A Delsarte–Yudin test of an extended cyclic code of length 31 and dimension 8 over GF(2) as a ground state of −ln r on S³⁰

N = 256 classical particles lie on the unit sphere in ℝ³¹, and r is the chord between two. The energy E sums −ln r over all 32640 pairs, and E₀ is its minimum. The candidate is the sequences of length 30 over GF(2) that obey the linear recurrence with characteristic polynomial z⁸ + z⁷ + z⁴ + z³ + z² + 1, each followed by its sum, with each symbol replaced by ±1 and the whole vector normalized.

Bounds are rounded outwards (lower ones down, upper ones up). Unlike other decimals, differences from a bound (also as percentages) use its printed value.

Words that differ in w places have the inner product 1 − (2/31)w. The code is linear, and listing it gives each word's partners as 18 at w = 10, 30 at w = 12, 15 at w = 14, 143 at w = 16, 30 at w = 18, 18 at w = 20, 1 at w = 30.

With t = x·y = 1 − r²/2, a pair has f(t) = −½ ln(2 − 2t). The zonal polynomials of S³⁰ are P₁ = t, P₂ = (31t² − 1)/30, P₃ = (11t³ − t)/10, P₄ = (385t⁴ − 66t² + 1)/320, … Decimals are calculated from unrounded values, and then rounded.
t | partners n | f | P₂ | P₃ | P₄
−29/31 | 1 | −0.676752 | 27/31 | −24041/29791 | 687142/923521
−9/31 | 18 | −0.47402 | 5/93 | 63/29791 | −5275/923521
−5/31 | 30 | −0.421339 | −1/155 | 343/29791 | −6586/4617605
−1/31 | 143 | −0.362448 | −1/31 | 95/29791 | 2689/923521
3/31 | 15 | −0.295682 | −11/465 | −1293/148955 | 5998/4617605
7/31 | 30 | −0.218607 | 3/155 | −1477/148955 | −0.0042635
11/31 | 18 | −0.127446 | 3/31 | 407/29791 | −3482/923521
So E/N = ½ Σ n f = −43.4834. The candidate's structure factors S_k = 1 + Σ n P_k are S₁ = 0, S₂ = 0, S₃ = 25344/29791, S₄ = 1.8385, so it's a 2-design. Any configuration's S_k are sums of squares, and for h = Σ c_k P_k,
2E/N = 256c₀ − h(1) + Σ n (f − h) + Σ_(k≥1) c_k S_k.
A bound needs h ≤ f and c₁, c₂, … ≥ 0.

In an ideal 3-design, the 255 partners would have Σt = −1, Σt² = 225/31, Σt³ = −1. Gauss quadrature puts them at the roots of 3472t² + 465t − 97, that is at −0.247, 0.1131, with weights 82.86, 172.14. Let h touch f nearby. The divided differences of f at −1/4, −1/4, 1/7, 1/7 are
order 0: −0.458145, −0.458145, −0.269498, −0.269498
order 1: 0.4, 0.480193, 0.583333
order 2: 0.204127, 0.26254
order 3: 0.148688
Newton's products expand as
t + 1/4 = 1/4 + P₁
(t + 1/4)² = 47/496 + (1/2) P₁ + (30/31) P₂
(t + 1/4)²(t − 1/7) = 9/3472 + (101/1232) P₁ + (75/217) P₂ + (10/11) P₃
So h = −0.338417 + 0.514253 P₁ + 0.248932 P₂ + 0.135171 P₃. The slack f − h = (t + 1/4)²(t − 1/7)² f⁽⁴⁾(ξ)/24 is nonnegative, like every derivative of f. Hence E₀/N ≥ (256c₀ − h(1))/2 ≈ (256 × (−0.338417) − 0.55994)/2, and
−43.598 ≤ E₀/N ≤ −43.483.

These bounds differ by 0.115, which is 31% of the 0.375 saved over random positions. Of the slack, 15.4% comes from t = −29/31, 0.2% from t = −9/31, 0.9% from t = −5/31, 9.9% from t = −1/31, 0.2% from t = 3/31, 2.8% from t = 7/31, 20.2% from t = 11/31 and 50.4% from S₃.

Lower degrees give −44.44 (degree 1, contacts at −0.004) and −43.88 (degree 2, contacts at −1, 0.025).